Onsager's bound for 72 line charges in a round harmonic trap

72 classical line charges (or point vortices) move in a plane, each of charge q = 1. A pair at distance r has the energy −qq′ ln r, and the trap gives each particle ρ²/2, where ρ is its distance from the centre. A charge 2 of the same sign is fixed at the centre. Enclose the lowest energy E₀.

Bounds are rounded outwards (lower ones down, upper ones up). Gaps come from the printed bounds.

Onsager's idea is to smear each charge over a disc of radius a. By Newton's theorem that can only lower the repulsions, and it adds the self-energy q²(1/8 − ½ ln a). The result is a charged fluid, whose energy is convex in its density, so it can't lie below the fluid's equilibrium.

The fluid. A layer that encloses the charge y balances at ρ² = y, and adds (y/2)(1 − ln y) per unit charge, whose integral is y²(3/8 − ¼ ln y). Here y runs from 2 to 74, so ρ runs from 1.4142 to 8.6023 and the energy is −3839.572.

Smearing also raises a particle's trap energy by (1/4)qa². The two costs are least at a² = q, when the disc has the fluid's density, and then total q²(3/8 − ½ ln a). So a = 1, and with the unrounded a each particle costs 0.375. Subtracting 27.000 gives E₀ ≥ −3866.572.

The best of 300 numerical descents gives −3866.572 ≤ E₀ ≤ −3866.245. Its particles lie at these ρ:
fluid | crystal | 2a | median distance to the nearest particle
1.41–8.60 | 9 at 2.39–2.49, 15 at 4.17–4.34, 21 at 5.91–6.12, 27 at 7.72–7.77 | 2.00 | 1.76

Overlapping discs account for 17.6% of the gap (uncertified, from unrounded values): 129 pairs within 2.00, the closest at 1.67. The rest is the smeared crystal's energy above the fluid's. Relative to Σq² = 72, the gap is 0.45%. Other shapes, each at its best size, do no better:
smearing | lower bound | gap
hollow rings | −3870.05 | 5.3%
Gaussian clouds | −3867.97 | 2.4%